Anharmonic zero-point energy of NO₂⁻

In dimensionless normal coordinates q ∈ ℝ³, without rotational and Coriolis terms, model NO₂⁻ by H = Σωᵢ(pᵢ² + qᵢ²)/2 + V₃ + V₄ + 0.02Σqᵢ⁶, with pᵢ = −i∂ᵢ. In cm⁻¹, ω₁ = 1335 (N–O stretch), ω₂ = 1287 (N–O stretch) and ω₃ = 799 (bend), and

V₃ = −42q₁³ − 47q₁²q₃ − 228q₁q₂² − 14q₁q₃² − 39q₂²q₃ − 15q₃³,
V₄ = 0.87q₁⁴ + 29q₁²q₂² − 0.56q₁²q₃² + 13q₁q₂²q₃ + 6q₂⁴ − 6.5q₂²q₃² + 0.36q₃⁴.

These are the leading terms, rounded, of a fit to B3LYP/def2-TZVPPD gradients, and the sextic wall is added by hand. Bound the lowest eigenvalue E. All claims are about this model, not about experiment.

Bounds, including any figure marked "at least", are rounded outwards (lower ones down, upper ones up), and the threshold for t is rounded up. Widths and percentages come from the printed numbers.

The wall is needed. Without it, the potential along q = t(0, 1, 1) is 1043t² − 54t³ − 0.14t⁴, negative beyond t = 18.5, so a wave packet moved out there has arbitrarily low energy.

The harmonic ground state has energy 1710.5, plus ¾(0.87 + 6 + 0.36) + ¼(29 − 0.56 − 6.5) = 10.9075 from V₄ and 0.1125 from the wall. So E ≤ 1721.52. At second order, V₃'s mean slopes lower this by 184²/2670 + 65.5²/1598 = 15.36, and its three-quantum states by 4.01 (3.32 from q₁q₂²). The result, 1702.15, is no bound.

For polynomials Wᵢ(q), ‖(∂ᵢ + Wᵢ)ψ‖² ≥ 0 says that pᵢ² ≥ ∂ᵢWᵢ − Wᵢ². So E ≥ L if the potential plus Σωᵢ(∂ᵢWᵢ − Wᵢ²)/2 − L is a sum of squares. A semidefinite program finds W and Gram matrices of sizes 13 and 7, which are then made exact and checked. The slack is the distance from L to the best upper bound, 1702.50, relative to the 19.0 by which the harmonic state lies above that.

terms in Wᵢ | coefficients | L | slack | time
linear | 7 | 1249.9 | 2380% | 100 ms
linear, and qᵢ², qᵢ³ | 12 | 1504.6 | 1040% | 90 ms
any quadratic (without qᵢ³) | 17 | 1666.2 | 191% | 100 ms
cubic in qᵢ and one other mode | 30 | 1698.6 | 21% | 90 ms
any cubic | 33 | 1698.9 | 19% | 100 ms

Ritz's method gives E ≤ 1706.34 with up to 2 quanta (10 states), 1702.53 with up to 4 quanta (35 states), 1702.51 with up to 6 quanta (84 states) and 1702.50 with up to 14 quanta (680 states).

The last certificate's largest terms are

W₁ ≈ 0.998q₁ − 0.094 − 0.05q₂² − 0.031q₁² − 0.022q₁q₃
W₂ ≈ 1.001q₂ − 0.123q₁q₂ − 0.016q₂q₃ + 0.003q₁²q₂ − 0.002q₂q₃²
W₃ ≈ 0.997q₃ − 0.051 − 0.023q₁² − 0.022q₂² − 0.019q₃²

To first order, −228q₁q₂² calls for 2·(−228)/3909 = −0.12 as the coefficient of q₁q₂ in W₂; the optimum has −0.12. The dual program is a relaxation: it minimizes the energy over moments of q that obey just these inequalities. The next table gives the fall in L when one Wᵢ alone is kept linear, and uncertified moments for linear W / cubic W / the best Ritz state.

mode | loss | ⟨q⟩ | ⟨q²⟩ | ⟨q⁴⟩
1 (1335) | 130 | 0.062 / 0.139 / 0.137 | 0.744 / 0.527 / 0.525 | 43.80 / 0.68 / 0.84
2 (1287) | 52 | 0 | 0.629 / 0.510 / 0.508 | 19.41 / 0.52 / 0.78
3 (799) | 29 | 0.047 / 0.085 / 0.084 | 0.821 / 0.513 / 0.513 | 39.92 / 0.79 / 0.79

Of the first row's slack, the second row (one-mode terms) removes 56%, and the fourth (those and pairs of modes) 99.14%. For this model of NO₂⁻, 1698.9 ≤ E ≤ 1702.50, a width of 0.21% of E. The harmonic value 1710.5 is too high by at least 8.0, and the second-order one is not excluded. With the wall raised from 0.02, the same methods give [1700.3, 1702.8] (width 2.5) at 0.06 and [1701.9, 1703.7] (width 1.8) at 0.2.

Gaps and ratios use the printed bounds unless stated. Intermediate decimals and uncertified values are each rounded from full precision, but the second-order result uses the printed terms. The final lower bound is the row 'any cubic', and needs its whole certificate, not just the terms printed.